Weighted cluster bounds for the Hubbard model on a chain with triangles, four-rings, pentagons and four sites per cell at n = 1/4

Spin-½ electrons move on an infinite one-dimensional lattice with sites A, B, C and D in each cell. Each cell's bonds, with the far end's cell offset in brackets, are of five types:
  α: A–D, B–A(1)
  β: B–C, C–D
  γ: B–D
  δ: C–C(1)
  ζ: D–B(1)
Coordination numbers are 2 for A, and 4 for B, C and D.

  H = −Σ_bonds t T_ij + Σ_sites U d_i,

with T_ij = Σ_σ (c†_iσ c_jσ + h.c.), n_i = n_i↑ + n_i↓ and d_i = n_i↑ n_i↓. Here t = 1 and U = 5. There are n = 1/4 electrons per site, or 1 per cell, and e is the ground-state energy per site. How well do clusters of 2 to 7 sites, and stars, bound e from below?

Bounds are rounded outwards (lower ones down, upper ones up), and levels are rounded down unless marked “about”. Unless stated otherwise, gaps and percentages come from the printed numbers.

Single bonds. Sharing each site's terms equally among its bonds writes H − μ Σ n_i, with μ = −4, as a sum of two-site operators h.
  α, 2 per cell (1 = A, 2 = D): h = −T_12 + 2.5 d_1 + 1.25 d_2 + 2 n_1 + n_2. With N = 0 to 4 electrons the lowest levels are 0, 1.5 − 0.5√5 ≥ 0.3819, 1.4751, 6.375 − 0.125√145 ≥ 4.8698 and 9.75.
  β, 2 per cell (1 = B, 2 = C): h = −T_12 + 1.25(d_1 + d_2) + (n_1 + n_2). The levels are 0, 0, 2.625 − 0.125√281 ≥ 0.5296, 3.25 and 6.5.
  γ, 1 per cell (1 = B, 2 = D): the same h as β.
  δ, 1 per cell (1 = C, 2 = C): the same h as β.
  ζ, 1 per cell (1 = D, 2 = B): the same h as β.
A cell has ⟨Σ n_i⟩ = 1, so e ≥ [2 × (0) + 2 × (0) + 0 + 0 + 0 − 4]/4 = −1.0000.

Stars. Give each site its own terms, with μ = −2, and half of each of its bonds. Its neighbours then enter through a single orbital 2, with hopping ½√(Σt²).
  A: Σt² = 2 × 1², so h = −√0.5 T_12 + 5 d_1 + 2 n_1, with lowest levels 0, 1 − 0.5√6 ≥ −0.2248, −0.4303, 5.5 − 0.5√51 ≥ 1.9292 and 9 for N = 0 to 4.
  B and D: Σt² = 4 × 1², so h = −T_12 + 5 d_1 + 2 n_1, with lowest levels 0, 1 − √2 ≥ −0.4143, −0.7774, 5.5 − 0.5√53 ≥ 1.8599 and 9 for N = 0 to 4.
  C: Σt² = 4 × 1², so h = −T_12 + 5 d_1 + 2 n_1, with lowest levels 0, 1 − √2 ≥ −0.4143, −0.7774, 5.5 − 0.5√53 ≥ 1.8599 and 9 for N = 0 to 4.
So e ≥ [−0.4303 + 2 × (−0.7774) − 0.7774 − 2]/4 ≥ −1.1907.

Upper bounds come from trial states. Uncorrelated sites, filled at random so as to minimize just the on-site terms, have energy 0. A Hartree–Fock state in a doubled cell (local spins up to 0.05, hardly any net spin) gives e ≤ −0.7196. Matrix-product states of bond dimension 16, 40 and 100 give e ≤ −0.7470, −0.7518 and −0.7527. A gap is the distance from a lower bound to −0.7527, relative to the energy 0.7527 gained over the uncorrelated sites.

Anderson's clusters. Averaging a ground state over the lattice's symmetries keeps its energy and gives equivalent terms equal means. The equivalent sites are B ~ D. So if a cluster operator h has the same total coefficient, for each type of term, as one cell of H − μ Σ n_i, then 4e − μ = ⟨h⟩, which is at least the lowest level λ of h over all sectors of particle number and Sᶻ. Each bound has its own best μ, and a cluster's means refer to a mixture of the lowest states of h with the right density. Several clusters (I, II, …) may share h, and then their λ add. In equal sharing, each of them counts once for every symmetric copy that it has per cell. The table gives the lower bound on e when each total is shared equally, and when the shares are optimized. Sites are named by position, so B1 is site B of cell 1.
row | sites | shape | bonds | largest sector | equal weights | optimized | gap | seconds
(a) | B0 C0 D0; A0 D0 B1; C0 D0 C1 | triangle; path; path | 2β 1γ; 1α 1ζ; 1β 1δ | 9 | −1.0512 | −0.9272 | 23% | 0.1
(b) | A0 B0 C0 D0; C0 D0 B1 C1 | triangle, one dangling site; 4-ring | 1α 2β 1γ; 2β 1δ 1ζ | 36 | −0.9670 | −0.8977 | 19% | 0.1
(c) | B0 C0 D0 B1 C1; A0 B0 C0 D0 A1 | triangle, 4-ring; triangle, two dangling sites | 3β 1γ 1δ 1ζ; 2α 2β 1γ | 100 | −0.9252 | −0.8780 | 17% | 0.2
(d) | A0 B0 C0 D0 B1; C0 B1 C1 D1 C2 | triangle, two dangling sites; triangle, two dangling sites | 1α 2β 1γ 1ζ; 2β 1γ 2δ | 100 | −1.0093 | −0.8803 | 17% | 0.2
(e) | B0 C0 D0 A1 B1 C1 | triangle, 4-ring, one dangling site | 1α 3β 1γ 1δ 1ζ | 400 | −0.9035 | −0.8741 | 16% | 0.2
(f) | A0 B0 C0 D0 B1 C1 | triangle, 4-ring, one dangling site | 1α 3β 1γ 1δ 1ζ | 400 | −0.9344 | −0.8731 | 16% | 0.2
(g) | B0 C0 D0 A1 B1 C1 D1 | two triangles, 4-ring, two 5-rings | 2α 4β 2γ 1δ 1ζ | 1225 | −0.8765 | −0.8714 | 16% | 0.5
(h) | C0 D0 B1 C1 D1 A2 C2 | triangle, 4-ring, two dangling sites | 1α 3β 1γ 2δ 1ζ | 1225 | −0.9799 | −0.8710 | 16% | 1
With equal weights (d), (f) and (h) each lose to some smaller cluster. Optimized, (e) with 6 sites beats every equal-weight row. At equal size, optimized (h) beats (g) despite having fewer bonds.

Number the sites as listed, from 1. Row (a) has bonds β 12 23, γ 13 in I, α 12, ζ 23 in II and β 12, δ 13 in III. Its optimized weights, at μ = −3.66, round to
  h on I = −0.83(T_12 + T_23)/2 − T_13 + 2.5(d_1 + d_3)/2 + d_2 + 2.94(n_1 + n_3)/2 + 0.73 n_2.
  h on II = −2 T_12 − T_23 + 5 d_1 + 2.5 d_2 + 2.5 d_3 + 3.66 n_1 + 2.09 n_2 + n_3.
  h on III = −1.17 T_12 − T_13 + 2.5 d_2 + 2 d_1 + 2 d_3 + 1.29 n_2 + 1.98 n_1 + 0.95 n_3.
With 0, 1, 2, … electrons the lowest levels are about 0.000, −0.001, 0.30, 1.88, 3.92, 7.12, 10.84 on I; 0.000, −0.001, 0.71, 3.37, 7.11, 14.00, 23.50 on II; 0.000, −0.047, 0.39, 2.17, 5.04, 9.63, 14.94 on III. The proved minima give e ≥ [−0.0012 − 0.0013 − 0.0470 − 3.66]/4 ≥ −0.9274. A separate certificate, not shown, has less rounded coefficients, and its own minima over all particle numbers give −0.9272.

Row (e) has bonds α 14, β 12 23 56, γ 13, δ 26, ζ 35. Its optimized weights, at μ = −3.15, round to
  h = −2 T_14 − 0.73 T_12 − 0.88 T_23 − 0.39 T_56 − T_13 − T_26 − T_35 + 5 d_4 + 3.31 d_1 + 4.65 d_3 + 2.04 d_5 + 3.41 d_2 + 1.59 d_6 + 3.15 n_4 + 2.64 n_1 + 2.48 n_3 + 1.18 n_5 + 2.03 n_2 + 1.12 n_6.
The levels are about 0.00, −0.346, −0.346, 0.73, 2.21, 4.18, 6.68, 10.25, 14.38, 20.40, 27.54, 35.73, 45.20. The proved minimum gives e ≥ [−0.3462 − 3.15]/4 ≥ −0.8741.

Row (f) has bonds α 14, β 23 34 56, γ 24, δ 36, ζ 45. Its optimized weights, at μ = −3.14, round to
  h = −2 T_14 − 0.39 T_23 − 1.19 T_34 − 0.42 T_56 − T_24 − T_36 − T_45 + 5 d_1 + 1.96 d_2 + 5.9 d_4 + 2.14 d_5 + 3.36 d_3 + 1.64 d_6 + 3.14 n_1 + 1.18 n_2 + 3.9 n_4 + 1.2 n_5 + 2 n_3 + 1.14 n_6.
The levels are about 0.00, −0.353, −0.352, 0.78, 2.32, 4.18, 6.87, 10.18, 13.91, 18.50, 24.34, 33.65, 45.12. The proved minimum gives e ≥ [−0.3534 − 3.14]/4 ≥ −0.8734. A separate certificate with less rounded coefficients gives −0.8731.

Row (h) has bonds α 36, β 12 34 45, γ 35, δ 14 47, ζ 23. In its certificate, at μ = −3.21, h is the sum over rows of the coefficient times the average of the operators.
operators | equal share | mean at equal shares (uncertified) | optimized coefficient, rounded
T_ij on β bonds, total −2:
  T_12 | 1/3 | 0.38 | −0.26
  T_34 | 1/3 | 0.98 | −1.37
  T_45 | 1/3 | 0.65 | −0.37
T_ij on δ bonds, total −1:
  T_14 | 1/2 | 0.71 | −0.57
  T_47 | 1/2 | 0.44 | −0.43
d_i on B and D, total 10:
  d_2 | 1/3 | 0.002 | 1.78
  d_3 | 1/3 | 0.03 | 6.27
  d_5 | 1/3 | 0.004 | 1.95
d_i on C, total 5:
  d_1 | 1/3 | 0.005 | 0.92
  d_4 | 1/3 | 0.04 | 3.74
  d_7 | 1/3 | 0.0005 | 0.34
n_i on B and D, total 6.42:
  n_2 | 1/3 | 0.16 | 1.1
  n_3 | 1/3 | 0.49 | 4.11
  n_5 | 1/3 | 0.20 | 1.21
n_i on C, total 3.21:
  n_1 | 1/3 | 0.24 | 0.69
  n_4 | 1/3 | 0.55 | 2.13
  n_7 | 1/3 | 0.09 | 0.39
The terms that leave no choice add −2 T_36 − T_35 − T_23 + 5 d_6 + 3.21 n_6.
The levels are about 0.00, −0.275, −0.274, 0.17, 0.86, 1.76, 3.15, 4.75, 7.16, 10.20, 13.56, 18.04, 24.16, 33.72, 45.68. The proved minimum gives e ≥ [−0.2747 − 3.21]/4 ≥ −0.8712. A separate certificate with less rounded coefficients gives −0.8710. Equal weights let ⟨T_34⟩ exceed ⟨T_12⟩ by 0.60, and the optimum brings both to about 0.60.

Reweighting (h) gains 0.1089, or 48% of its gap at equal weights. By the unrounded bounds of separate runs, reweighting only n_i gives 95% of that gain, only T_ij gives 71% and only d_i gives 32%. Reweighting all but n_i gives 73%, all but T_ij gives 99% and all but d_i gives 96%.

The gap 0.1183 of (h) splits among the terms of H by the difference of their uncertified means:
term | coefficient per site | mean in the bound | in the best trial state | part of the gap
T_ij on α bonds | −0.5 | 0.332 | 0.288 | 0.022
T_ij on β bonds | −0.5 | 0.599 | 0.577 | 0.011
T_ij on γ bonds | −0.25 | 0.553 | 0.567 | −0.004
T_ij on δ bonds | −0.25 | 0.654 | 0.397 | 0.064
T_ij on ζ bonds | −0.25 | 0.549 | 0.440 | 0.027
d_i on A | 1.25 | 0.0005 | 0.0006 | 0.0001
d_i on B and D | 2.5 | 0.007 | 0.008 | 0.003
d_i on C | 1.25 | 0.012 | 0.008 | −0.005

Result: −0.8710 ≤ e ≤ −0.7527, a gap of 16%. The lower bound comes from the separate certificate for row (h). The best mean-field energy found, −0.7196, is too high by 0.0331 to 0.1514.